The spatial extent of [3]dendralene from density matrices under an energy cap

[3]Dendralene, C₆H₈, is the planar all-trans zigzag CH₂–CH–C(CH₂)–CH–CH₂, numbered 1 to 5 in that order, with C6 on C3. Its chain bonds lie in the yz plane at ±30° to +y, with the even atoms towards +z, and all its angles are 120°. Its bonds, and their symmetric copies, are C1–C2 = 1.35, C2–C3 = 1.50, C3–C6 = 1.36 and C–H = 1.09 Å. Ĥ is the Coulomb Hamiltonian of 6 π electrons (38 more are frozen) in 6 orbitals: π₁² π₂² π₃² of Hartree–Fock (RHF) in cc-pVDZ, and the 3 virtual π combinations closest to the STO-3G space. Its rounded integrals define a finite-basis problem, not the continuum one. Energies are in mEh, with totals counted from E(RHF) = −231.798 Eh. The Fock levels are π₁ −464 (33% on C3), π₂ −372, π₃ −296 (36% on C6), π₄ 195 (34% on C6), π₅ 284 and π₆ 417 (35% on C3). Percentages are uncertified weights of orbitals on atoms and, below, of vectors in excitations i → a of the RHF determinant (only the largest are listed).

ψ is the lowest of 95 ¹A₁ states (in C₂v), and A is the spatial extent, Σr² over the 6 active electrons, about the centre of nuclear charge (in a₀²). Operators are projected on these states. Enclose ⟨A⟩ in ψ by semidefinite programs over the 204 elements of the one- and two-electron density matrices, given the electron number N, the spin S and an upper bound U on the energy. Bounds are rounded outwards. Widths are taken from the printed bounds; other table entries, intermediate steps and diagnostics use unrounded values.

The one-electron matrix of A has the rounded eigenvalues 3, 10, 11.32, 11.37, 24.87, 25. Filling the unrounded ones from either end with 3 pairs gives A₋ = 48.6 ≤ A ≤ A₊ = 122.5. Shell by shell, RHF gives 2×10.714 (π₁) + 2×18.621 (π₂) + 2×15.061 (π₃) ≈ 88.79. Every state has ⟨O†O⟩ ≥ 0 for O ~ aa (D), a†a† (Q) and a†a (G), and ⟨O†O + OO†⟩ ≥ 0 for aaa (T1) and a†aa (T2). For O ~ a†a that keep its spin and spatial symmetry, the eigenstate ψ also obeys 7 Brillouin equations ⟨[Ĥ, O]⟩ = 0 (B) and, being the lowest, stability, ⟨[O†, [Ĥ, O]]⟩ ≥ 0 (St). So ⟨A⟩ lies between the extremes of A over all density matrices that pass these tests and have ⟨Ĥ⟩ ≤ U; no gap is needed. With U = −79.82, from full CI, verified dual solutions give these intervals, whose widths are in units of 0.194, the distance from RHF's 88.791 to the uncertified true 88.597:
conditions | largest block | seconds | energy ≥ | ⟨A⟩ | width
D and occupations ≤ 2 | 13 | 0.21 | −889 | [58.1, 122.5] | 330
DQ | 13 | 0.28 | −151 | [80.1, 96.1] | 82
DQG | 20 | 0.54 | −82.7 | [86.8, 90.3] | 18
DQG + B | 20 | 0.50 | −82.7 | [88.21, 88.88] | 3.5
DQG + T1 + T2 | 112 | 6.6 | −79.854 | [88.41, 88.79] | 2.0
DQG + T1 + T2 + B | 112 | 5.9 | −79.854 | [88.571, 88.623] | 0.27

B removes 81% of the DQG width. It cannot raise the energy bound, since the relaxed set is closed under orbital rotations. T1 and T2 take the distance from that bound to U from 2.88 to 0.034, for which a square-root law predicts a width of 3.5×√(0.034/2.88) ≈ 0.38; it is 0.38. Keeping occupations between 0 and 2, DQG + B gives [87.9, 89.1] without D, [88.10, 88.95] without Q and [83.8, 90.2] without G.

On states of this N and S, with the squares O†O sorted by O's spin, the DQG certificates read, with rounded multipliers, A − 86.8 ⪰ 0.309(U − Ĥ) + squares, whose mean in ψ includes 52% from singlet G, 17% from triplet G and 17% from singlet D; and 90.3 − A ⪰ 0.307(U − Ĥ) + squares, whose mean in ψ includes 54% from singlet G, 17% from singlet D and 14% from triplet G. DQG's extreme one-electron density matrices (uncertified) differ most in:
element | of A | at the minimum | in ψ | at the maximum
π₂–π₅ | 6.75 | −0.051 | 0.001 | 0.054
π₃–π₄ | 3.69 | −0.043 | 0.004 | 0.049
π₁–π₄ | 4.87 | −0.038 | 0.018 | 0.036
π₃–π₆ | 4.62 | −0.032 | −0.018 | 0.029
The minimum has |⟨[Ĥ, O]⟩| = 81 for the rotation of π₂ into π₅, and a violated doublet T2 condition, led by a†(π₄) a(π₆) a(π₃). The maximum has |⟨[Ĥ, O]⟩| = 81 for the rotation of π₂ into π₅, and a violated doublet T2 condition, led by a†(π₂) a(π₄) a(π₁).

Looser caps give these intervals, beside the extremes over genuine states under the same cap:
cap U | all ¹A₁ states (uncertified) | DQG | DQG + B | DQG + B + St
none | – | [48.6, 122.5] | [53.8, 115.7] | [64.9, 106.8]
0 (RHF) | [79.2, 97.8] | [78.9, 98.0] | [85.7, 90.9] | [85.7, 90.9]
−74.6 (CISD) | [86.3, 90.9] | [85.6, 91.5] | [87.9, 89.1] | [87.9, 89.1]
−79.82 (full CI) | [88.52, 88.67] | [86.8, 90.3] | [88.21, 88.88] | [88.21, 88.88]

Under the RHF and CISD caps, DQG + B gives a narrower interval than perfect knowledge of which density matrices belong to states would. With no cap, B and St leave 57% of DQG's interval, and B alone 84%. The RHF value, 88.7912, is first excluded by DQG + T1 + T2, and DQG + T1 + T2 + B proves that correlation in this space lowers ⟨A⟩ by 0.168 to 0.221 a₀².